A quantum dot of 19 unit cubes in three layers

Layer 1:
· · · · ·
· · A · ·
B C D · ·
· · E · ·

Layer 2:
· · F G ·
· H I · ·
· J K · ·
· · L · ·

Layer 3:
· · · M ·
· · N O ·
· · P Q R
· · S · ·

Layers are stacked along z, with x to the right and y up the page. Bound the lowest eigenvalue λ of the continuum −∇² in the union of A to S, with ψ = 0 on its surface. Which shared faces matter most to the lower bound?

Bounds are rounded outwards (lower ones down, upper ones up). Gaps and losses come from the printed bounds.

Enlarging the dot lowers λ, so the enclosing 5×4×3 box gives λ ≥ π²(1/25 + 1/16 + 1/9) ≥ 2.108. The ball of the same volume 19, with a radius just under 1.6554, lies lower too (Faber–Krahn), so λ ≥ π²/1.6554² ≥ 3.601. Along a wall-to-wall chord of length ℓ, the kinetic energy is at least π²/ℓ² per unit probability. Summed over the axis-parallel chords through a point, 1/ℓ² is 1/9 + 1/9 + 1/9 = 1/3 in D and P; 1/16 + 1/9 + 1/4 = 61/144 in I and K; 1/9 + 1/9 + 1/4 = 17/36 in N; 1/4 + 1/4 + 1/4 = 3/4 in J; 1/16 + 1/9 + 1 = 169/144 in L; 1/9 + 1/9 + 1 = 11/9 in A, E, Q and S; and no less in B, C, F, G, H, M, O and R. So λ ≥ π²/3 ≥ 3.289.

A plane section, which costs at least its own lowest level (certified separately), can replace two of the chords. Each cube then pays for its section and for the chord normal to it.

normal | sections and their lower bounds | a cheapest cube | λ ≥
x | ADEFIKLNPS 2.10; GMOQ 9.35; CHJ 9.58; B, R 19.73 | D: 2.10 + π²/9 | 3.19
y | BCDJKPQR 4.46; AHINO 7.68; FGM 9.58; ELS 10.96 | K: 4.46 + π²/16 | 5.07
z | MNOPQRS 4.29; FGHIJKL 4.46; ABCDE 8.00 | N: 4.29 + π²/9 | 5.38

The inscribed 1×3×3 box ADEIKLNPS gives λ ≤ 11π²/9 ≤ 12.07. A better trial state mixes the normalized ground states of four boxes, each extended by zero: u₁ on ADEIKLNPS (1×3×3, level 12.07), u₂ on CDJK (2×1×2, level 14.81), u₃ on HIJK (2×2×1, level 14.81) and u₄ on NOPQ (2×2×1, level 14.81). Where they overlap, (∫uᵢuⱼ, ∫∇uᵢ·∇uⱼ) is (0.348, 1.63) for u₁u₂ and u₁u₃; (0.174, 0.812) for u₁u₄; (0.360, 2.67) for u₂u₃. These are rounded to the safe side, and ψ = 10u₁ + 5u₂ + 5u₃ + 2u₄ has ∫ψ² ≥ 248.56 and ∫|∇ψ|² ≤ 2498.72, so λ ≤ 10.06.

Hersch's method gives each shared face its own number p, and adds p∫ψ² over that face to the energy on one side and −p∫ψ² on the other, which changes nothing in total. Each cube then separates into intervals with these Robin coefficients at their ends (∞ at walls), and λ is at least the lowest cube's level. The table gives each interval's two coefficients and its ground state, with rounded constants and coordinates measured within the cube, and adds up the exact levels, each rounded down.

cube | x ends: ground state | y | z | level ≥
A | (∞, ∞): sin(πx) | (−1.1, ∞): sinh(0.553(1−y)) | (∞, −1.6): sinh(1.43z) | 9.86 − 0.31 − 2.04 = 7.51
B | (∞, −3.5): sinh(3.49x) | (∞, ∞): sin(πy) | (∞, ∞): sin(πz) | −12.21 + 9.86 + 9.86 = 7.51
C | (3.5, −1.3): sinh(1.19x + 0.35) | (∞, ∞): sin(πy) | (∞, −1.3): sinh(0.978z) | −1.41 + 9.86 − 0.96 = 7.49
D | (1.3, ∞): sin(2.12(1−x)) | (2, 1.1): cos(1.54y − 0.92) | (∞, −0.7): sin(0.921z) | 4.49 + 2.36 + 0.84 = 7.69
E | (∞, ∞): sin(πx) | (∞, −2): sinh(1.92y) | (∞, −0.5): sin(1.17z) | 9.86 − 3.67 + 1.35 = 7.54
F | (∞, 2.3): sin(2.35x) | (−2.8, ∞): sinh(2.78(1−y)) | (∞, ∞): sin(πz) | 5.50 − 7.72 + 9.86 = 7.64
G | (−2.3, ∞): sinh(2.25(1−x)) | (∞, ∞): sin(πy) | (∞, 0.3): sin(1.74z) | −5.06 + 9.86 + 3.03 = 7.83
H | (∞, −1.7): sinh(1.55x) | (−0.9, ∞): sin(0.542(1−y)) | (∞, ∞): sin(πz) | −2.42 + 0.29 + 9.86 = 7.73
I | (1.7, ∞): sin(2.22(1−x)) | (−0.4, 2.8): sin(0.834(1−y) + 0.29) | (1.6, 0.8): cos(1.38z − 0.86) | 4.94 + 0.69 + 1.91 = 7.54
J | (∞, −1.3): sinh(0.978x) | (∞, 0.9): sin(1.99y) | (1.3, ∞): sin(2.12(1−z)) | −0.96 + 3.97 + 4.49 = 7.50
K | (1.3, ∞): sin(2.12(1−x)) | (1.9, 0.4): cos(1.28y − 0.98) | (0.7, 0.8): cos(1.15z − 0.55) | 4.49 + 1.63 + 1.32 = 7.44
L | (∞, ∞): sin(πx) | (∞, −1.9): sinh(1.80y) | (0.5, 0.7): cos(1.04z − 0.45) | 9.86 − 3.24 + 1.08 = 7.70
M | (∞, ∞): sin(πx) | (−2.1, ∞): sinh(2.03(1−y)) | (−0.3, ∞): sin(1.35(1−z)) | 9.86 − 4.12 + 1.82 = 7.56
N | (∞, 1.8): sin(2.25x) | (−0.2, ∞): sin(1.43(1−y)) | (−0.8, ∞): sin(0.759(1−z)) | 5.04 + 2.05 + 0.57 = 7.66
O | (−1.8, ∞): sinh(1.68(1−x)) | (−0.4, 2.1): sin(0.736(1−y) + 0.34) | (∞, ∞): sin(πz) | −2.82 + 0.54 + 9.86 = 7.58
P | (∞, 2.3): sin(2.35x) | (1.9, 0.2): sin(1.18y + 0.56) | (−0.8, ∞): sin(0.759(1−z)) | 5.50 + 1.39 + 0.57 = 7.46
Q | (−2.3, 3.5): sinh(2.29(1−x) + 0.78) | (∞, 0.4): sin(1.79y) | (∞, ∞): sin(πz) | −5.25 + 3.20 + 9.86 = 7.81
R | (−3.5, ∞): sinh(3.49(1−x)) | (∞, ∞): sin(πy) | (∞, ∞): sin(πz) | −12.21 + 9.86 + 9.86 = 7.51
S | (∞, ∞): sin(πx) | (∞, −1.9): sinh(1.80y) | (−0.7, ∞): sin(0.921(1−z)) | 9.86 − 3.24 + 0.84 = 7.46

Hence λ ≥ 7.44, set by K, which beats the planes' 5.38. Subdividing tightens this. Each row below uses the optimal p on its grid for the lower bound, and Rayleigh–Ritz with piecewise triquadratic functions for the upper one. Graded parts grow as 1:3:5 from both ends.

parts per side | numbers p | functions | lower | upper | gap/upper | time
1 | 26 | 52 | 7.55 | 8.97 | 16% | 10 ms
2 equal | 332 | 768 | 7.92 | 8.78 | 9.8% | 60 ms
4 equal | 3152 | 7840 | 8.26 | 8.69 | 4.9% | 0.8 s
4 graded | 3152 | 7840 | 8.37 | 8.66 | 3.3% | 0.8 s
6 graded | 11196 | 28512 | 8.49 | 8.64 | 1.7% | 7.4 s

The undivided cubes give 7.555 with optimal p. Here one face at a time is held at p = 0, a plain Neumann cut, and the others are re-optimized.

face | size of its best p | λ ≥ | loss
J–K | 1.33 | 6.913 | 0.642
H–I | 1.68 | 7.036 | 0.519
K–L | 1.96 | 7.137 | 0.418
P–Q | 2.37 | 7.189 | 0.366
F–I | 2.83 | 7.303 | 0.252
A–I | 1.62 | 7.321 | 0.234
C–J | 1.32 | 7.367 | 0.188
K–P | 0.76 | 7.380 | 0.175
C–D | 1.26 | 7.386 | 0.169
N–O | 1.79 | 7.399 | 0.156
D–E | 1.97 | 7.407 | 0.148
D–K | 0.72 | 7.410 | 0.145
I–N | 0.88 | 7.414 | 0.141
H–J | 0.99 | 7.433 | 0.122

No other face costs more than the last row. The largest p, 3.50 at B–C (tied with one other), isn't the most needed: its two cubes hold 3.2% of the best trial state, and those of J–K hold 45%.